Delsarte–Yudin and Cohn–Woo three-point bounds for 64 particles on the sphere S⁹ with the Riesz repulsion 1/√r

N = 64 classical particles lie on the unit sphere in ℝ¹⁰, and r is the chord between two. The energy E sums 1/√r over all 2016 pairs, and E₀ is its minimum.

Bounds are rounded outwards (lower ones down, upper ones up). The percentages that pairs and triples leave or close come from the printed bounds.

With t = x·y = 1 − r²/2, a pair has f(t) = 1/(2 − 2t)^(1/4). The zonal polynomials of S⁹ are P₁ = t, P₂ = (10t² − 1)/9, P₃ = (4t³ − t)/3, P₄ = (56t⁴ − 24t² + 1)/33, … By the addition theorem, each structure factor S_k = 1 + (1/32) Σ_pairs P_k(t) is a sum of squares. For h = Σ c_k P_k,
E = 2048 c₀ − 32 h(1) + Σ_pairs (f − h) + 32 Σ_(k≥1) c_k S_k,
so E₀ ≥ 2048 c₀ − 32 h(1) if h ≤ f and c₁, c₂, … ≥ 0.

Where should h touch f? The uniform moments are ⟨t^j⟩ = 0, 1/10, 0, 1/40, … If S₁ to S_m vanished, a particle's 63 partners would have Σ t^j = 64⟨t^j⟩ − 1 = −1, 27/5, −1, 3/5, … up to j = m. Rule m, the Gauss or Radau quadrature for these sums, puts w partners at each root t of a polynomial. As f's derivatives are nonnegative, its Hermite interpolant there is an h ≤ f. Each has c_k ≥ 0, and proves E₀ ≥ 32 Σ w f. The last column is the rule's own 1 + Σ w P_(m+1)(t), which no real configuration can make negative. All entries are calculated from the unrounded t and w.
m | polynomial | t (w) | f(t) | lower bound | S_(m+1)
1 | 63t + 1 | −0.016 (63) | 0.8376 | 1688.5 | −6.0
2 | (t + 1)(155t − 11) | −1 (5.11), 0.071 (57.89) | 0.7071, 0.8565 | 1702.30 | −5.5
3 | 265t² + 45t − 22 | −0.385 (24.26), 0.215 (38.74) | 0.7751, 0.8935 | 1709.366 | 0.031
At m = 4 the rule needs w = −0.033 at t = −1. Rule 3 has S₅ = 1.8, S₆ = 1.6, S₇ = 0.53, S₈ = 0.78, S₉ = 1.2, and nothing negative up to k = 16, so by duality those degrees add nothing.

For an explicit h of degree 3, round the nodes to −0.4, −0.4, 0.2, 0.2 (doubled where h is tangent). Calculated unrounded and shown to 6 decimals, f's divided differences are
order 0: 0.773055, 0.773055, 0.88914, 0.88914
order 1: 0.138046, 0.193474, 0.277856
order 2: 0.092381, 0.140637
order 3: 0.080426
h = 0.773055 + 0.138046(t + 0.4) + 0.092381(t + 0.4)² + 0.080426(t + 0.4)²(t − 0.2)
= 0.840481 + 0.21195t + 0.140637t² + 0.080426t³
= 0.854544 + 0.232057 P₁ + 0.126573 P₂ + 0.060319 P₃.
Here f − h = (t + 0.4)²(t − 0.2)² f⁽⁴⁾(ξ)/24 ≥ 0, h(1) = 1.27349 and E₀ ≥ 1709.35.

Could real particles follow rule 3? Call its shells A, B. The polynomials ℓ_a = Σ ℓ_ak P_k that are 1 on shell a and 0 on the others are 0.3587 − 1.6646 P₁, 0.6413 + 1.6646 P₁. Sums of their products would be uniform averages, so a pair in shell c, at t, would carry 64 Σ ℓ_ak ℓ_bk P_k(t)/n_k − ℓ_a(1)δ_bc − ℓ_b(1)δ_ac triangles with the other sides a and b, where n_k = 1, 10 counts harmonics. The table uses the unrounded t and ℓ.
ab on c | Gram determinant | count
AA on A | 0.44 | 4.013
AB on A | 0.721 | 19.248
BB on A | 0.723 | 19.491
AA on B | 0.721 | 12.054
AB on B | 0.723 | 12.207
BB on B | 0.881 | 25.533
The counts aren't all integers. About one particle, each of its B partners would see others at azimuthal cosines −0.453 (×12.207), 0.177 (×25.533), so (from the unrounded values) their structure factors on S⁸ would start 0, 0, 0.01, 0.65, 1.87, 1.15.

For three distinct particles x, y, z let u = x·y, v = x·z, p = y·z − uv and q = (1 − u²)(1 − v²). The zonal polynomials of the azimuths about x become Q₀ = 1, Q₁ = p, Q₂ = (9p² − q)/8, Q₃ = (11p³ − 3pq)/8, Q₄ = (143p⁴ − 66p²q + 3q²)/80, Q₅ = (39p⁵ − 26p³q + 3pq²)/16, … Averaged over triples, M_k[i, j] = 62⟨u^i v^j Q_k⟩ + ⟨u^(i+j) (1 − u²)^k⟩ is positive semidefinite, by the same addition theorem, and the Gram determinant requires q ≥ p². A semidefinite program adds this up to total degree D, and interval arithmetic verifies its bound.
D | moments | nearest shells t (w) with w > 0.06, uncertified | lower bound | seconds
6 | 22 | −0.39 (24.3), 0.22 (38.7) | no gain | 0.1
8 | 40 | −0.39 (24.3), 0.22 (38.7) | no gain | 0.4
10 | 66 | −0.39 (24.3), 0.22 (38.7) | no gain | 0.7
12 | 101 | −0.39 (24.3), 0.22 (38.7) | no gain | 1.8

The best of 687 numerical descents has, numerically, 9 kinds of site, with t from −0.521 to 0.398. Its verified energy gives 1709.366 ≤ E₀ ≤ 1709.718. Random positions average 1727.57, so the correlation energy (the amount that the upper bound saves) is 17.85. Pairs alone leave 2.0% of the correlation energy. Triples close 0% of that at D = 6, 0% at D = 8, 0% at D = 10 and 0% at D = 12, leaving 2.0%.